Five protons and nine neutrons in the 0g9/2 shell with a schematic force: bounds on the lowest I = 12, T = 2 level

Five protons and nine neutrons occupy one j = 9/2 orbit, a finite basis of 20 states. In MeV,
H = −2 n₀ − 2 n₁ + 3 n₃ + n₅ + n₆ + 3 n₇ + 3 n₉,
where n_J counts the pairs of angular momentum J = 0, …, 9 (isospin 1 for even J, 0 for odd). Bound E, the lowest of the six levels with total spin I = 12 and isospin T = 2.

Bounds are rounded outwards (lower ones down, upper ones up), and the certificate's collected terms down. Gaps and percentages come from the printed numbers.

⟨H⟩ depends only on the mean n_J ≥ 0, so minimizing it under any conditions that every state obeys bounds E from below. There are 14·13/2 = 91 pairs, so E ≥ 91·(−2) = −182. Written as a sum over pairs, T² fixes Y = n₀ + n₂ + n₄ + n₆ + n₈ at T(T + 1)/2 + 3·14·12/8 = 66. Likewise I² fixes X = 2 n₁ + 6 n₂ + 12 n₃ + 20 n₄ + 30 n₅ + 42 n₆ + 56 n₇ + 72 n₈ + 90 n₉ at I(I + 1) + 14·12·j(j + 1) = 156 + 4158 = 4314. These sum rules give −63.56, at n₀ = 61/9, n₁ = 25 and n₈ = 533/9.

The square of the rank-k multipole operator (k = 2, …, 9) can't be negative. Recoupled into pairs, it is G_k = 14 + 2 Σ R_k(J) n_J ≥ 0, with R_k(J) = −10(−1)^J{9/2 9/2 J; 9/2 9/2 k} (a 6j symbol). The isovector one (k ≥ 1) is G′_k = 42 + 2 (Σ_(J even) − 3 Σ_(J odd)) R_k(J) n_J ≥ 0. The six holes form pairs too. In a channel of w = 2J + 1 (singlet) or 3(2J + 1) (triplet) states, reordering the operators counts h_J = n_J + w(1 − 2·14/20) ≥ 0 of them, so n₀ ≥ 6/5, n₁ ≥ 6/5, n₂ ≥ 6, n₃ ≥ 14/5, n₄ ≥ 54/5, n₅ ≥ 22/5, n₆ ≥ 78/5, n₇ ≥ 6, n₈ ≥ 102/5 and n₉ ≥ 38/5. The SO(5) quasi-spin Casimir gives n₀ = [(14 − v)(12 − v)/4 + t(t + 1) − 6]/10 at seniority v and reduced isospin t. State counting allows (v, t) = (4, 2), (4, 1) and (6, 2), with n₀ = 2, 8/5 and 6/5, so n₀ ≤ 2.

Of these 28 inequalities the minimum violates 13. Each step imposes the violated one that raises the bound most. Only the closest runners-up are named, and bounds come from the unrounded minima.
1. G₃ = 14 − (6006 n₀ + 4550 n₁ + 2093 n₂ − 555 n₃ − 2429 n₄ − 2709 n₅ − 1120 n₆ + 1568 n₇ + 2940 n₈ − 1764 n₉)/3003 is −95.4 there. Imposing G₃ ≥ 0 gives E ≥ 13.65, at n₁ ≈ 3.78, n₄ ≈ 20.81, n₅ ≈ 21.22 and n₈ ≈ 45.19. In its place, G₅ (which was −47) would give 8.04, G′₉ (which was −94) would give −9.54 and G′₄ (which was −85) would give −29.14.
2. G₅ = 14 − (858 n₀ + 338 n₁ − 247 n₂ − 387 n₃ − 17 n₄ + 339 n₅ + 104 n₆ − 376 n₇ + 204 n₈ − 36 n₉)/429 is −26.4 there. Imposing G₅ ≥ 0 gives E ≥ 34.12, at n₁ ≈ 8.18, n₂ ≈ 7.33, n₄ ≈ 28.56, n₈ ≈ 30.12 and n₉ ≈ 16.82. In its place, G₄ (which was −39) would give 29.70, n₇ ≥ 6 would give 28.47 and n₆ ≥ 78/5 would give 24.81.
3. G′₄ = 42 + (2574 n₀ − 4602 n₁ + 39 n₂ + 3123 n₃ − 1051 n₄ + 153 n₅ + 984 n₆ − 1992 n₇ − 1116 n₈ − 972 n₉)/1287 is −49.2 there. Imposing G′₄ ≥ 0 gives E ≥ 52.14, at n₁ ≈ 2.56, n₃ ≈ 11.21, n₄ ≈ 24.74, n₅ ≈ 5.04, n₈ ≈ 41.26 and n₉ ≈ 6.20. In its place, n₆ ≥ 78/5 would give 49.72.
4. Imposing n₆ ≥ 78/5 gives E ≥ 57.68, at n₁ ≈ 6.58, n₂ ≈ 1.97, n₃ ≈ 7.72, n₄ ≈ 17.47, n₆ = 78/5, n₈ ≈ 30.96 and n₉ ≈ 10.70. In its place, G₄ (which was −47) would give 57.22.
5. Imposing n₇ ≥ 6 gives E ≥ 61.78, at n₁ ≈ 4.04, n₃ ≈ 6.34, n₄ ≈ 17.45, n₅ ≈ 4.30, n₆ = 78/5, n₇ = 6, n₈ ≈ 32.95 and n₉ ≈ 4.31. In its place, G₈ (which was −3.2) would give 60.04.
6. Imposing n₀ ≥ 6/5 gives E ≥ 62.73, at n₀ = 6/5, n₁ ≈ 4.17, n₃ ≈ 5.90, n₄ ≈ 18.54, n₅ ≈ 2.31, n₆ = 78/5, n₇ = 6, n₈ ≈ 30.66 and n₉ ≈ 6.62. In its place, G₄ (which was −13) would give 62.19.
7. G₄ = 14 + (2574 n₀ + 1534 n₁ + 39 n₂ − 1041 n₃ − 1051 n₄ − 51 n₅ + 984 n₆ + 664 n₇ − 1116 n₈ + 324 n₉)/1287 is −8.53 there. Imposing G₄ ≥ 0 gives E ≥ 62.93, at n₀ = 6/5, n₁ ≈ 2.67, n₂ ≈ 7.39, n₃ ≈ 1.57, n₄ ≈ 13.99, n₅ ≈ 5.95, n₆ = 78/5, n₇ = 6, n₈ ≈ 27.82 and n₉ ≈ 8.81. In its place, n₂ ≥ 6 would give 62.89.
8. Imposing n₃ ≥ 14/5 gives E ≥ 63.32, at n₀ = 6/5, n₁ ≈ 3.539, n₂ ≈ 4.951, n₃ = 14/5, n₄ ≈ 14.983, n₅ ≈ 4.244, n₆ ≈ 16.909, n₇ = 6, n₈ ≈ 27.957 and n₉ ≈ 8.417.
9. Imposing n₂ ≥ 6 gives E ≥ 65.10, at n₀ = 6/5, n₁ ≈ 2.72, n₂ = 6, n₃ = 14/5, n₄ ≈ 13.50, n₅ ≈ 5.50, n₆ ≈ 17.08, n₇ = 6, n₈ ≈ 28.22 and n₉ ≈ 7.99. In its place, G′₂ (which was −2.5) would give 63.65.
Now all 28 hold, and G′₄ and n₆ ≥ 78/5 are no longer tight. For a certificate, subtract the conditions with rounded multipliers, collect terms, and give all 91 pairs the lowest coefficient:
H ≥ H − 1.0341 G₃ − 0.03116 G₅ − 2.2454 h₇ − 0.51521 h₀ − 0.41842 G₄ − 3.6638 h₃ − 1.694 h₂ + 0.24161 (Y − 66) − 0.036271 (X − 4314)
≥ 154.2686 − 0.9800 n₀ − 0.9799 n₁ − 0.9799 n₂ − 0.9799 n₃ − 0.9798 n₄ − 0.9798 n₅ − 0.9799 n₆ − 0.9799 n₇ − 0.9799 n₈ − 0.9798 n₉
≥ 154.2686 − 91·0.9800 ≥ 65.08. The unrounded certificate, which isn't printed, proves the stronger 65.10.
Leaving out one group at a time, the linear program falls to 56.80 without the odd-rank G_k, to 60.55 without the hole pairs and to 64.00 without the even-rank G_k, and can spare seniority or the G′_k.

Trial states in this sector bound E from above. One of greatest G₂, with n_J ≈ 1.63, 1.57, 7.37, 2.94, 12.99, 4.51, 18.19, 6.59, 25.81, 9.38, gives E ≤ 73.05. The best I = 12, T = 2 vector in 19 determinants (30 ms), with n_J ≈ 1.94, 1.61, 6.74, 2.88, 13.03, 4.68, 18.41, 6.69, 25.89, 9.14, gives E ≤ 72.15. The best vector's excess of 7.07 MeV over 65.08 comes from the certificate's terms (multiplier times value in the unrounded state), led by 0.41842·4.23 for G₄ (25%), 1.0341·1.68 for G₃ (25%), 2.2454·0.695 for h₇ (22%), 1.694·0.737 for h₂ (18%) and 0.51521·0.737 for h₀ (5%).

For O of the form a†a†a† (T1) or a†a†a (T2), the three-body terms of O†O + OO† ≥ 0 cancel, which leaves 49 matrix conditions on the n_J, of size ≤ 10. Step 9 violates ten, above all T2 at rank 3/2 and isospin 1/2. That one implies 22 n₀ − 10 n₁ − 6 n₂ + 10 n₃ − 2 n₄ + 20 n₅ + 73 n₆ + 13 n₇ − 62 n₈ + 26 n₉ ≥ 0, where step 9 has −143, and this cut alone gives 66.20. With all 49, a minimum (uncertified) has n_J ≈ 1.20, 2.13, 6.76, 2.80, 13.06, 5.25, 18.21, 6.14, 26.76, 8.68.
conditions | E ≥ | gap | time
sum rules | −63.56 | 2714% | <1 ms
linear program | 65.10 | 141% | 4 ms
+ T1 | 65.10 | 141% | 20 ms
+ T2 | 69.65 | 50% | 60 ms
Gaps to the upper bound are shares of the 5 MeV spread of the pair energies. So 69.65 ≤ E ≤ 72.15 MeV, with the lower bound from the T2 row, whose own certificate isn't printed.

Adding ⟨H⟩ ≤ 72.15 and extremizing each n_J encloses its mean in the true lowest state.
J | linear program | + T1, T2
0 | 1.20 to 2.00 | 1.20 to 2.00
1 | 1.20 to 3.12 | 1.20 to 2.43
2 | 6.00 to 10.07 | 6.00 to 8.64
3 | 2.80 to 4.71 | 2.80 to 4.06
4 | 10.80 to 16.60 | 11.54 to 15.36
5 | 4.40 to 7.40 | 4.40 to 6.55
6 | 15.60 to 22.78 | 16.86 to 20.55
7 | 6.00 to 8.93 | 6.00 to 7.86
8 | 24.68 to 28.49 | 25.36 to 27.58
9 | 7.60 to 10.51 | 7.60 to 10.18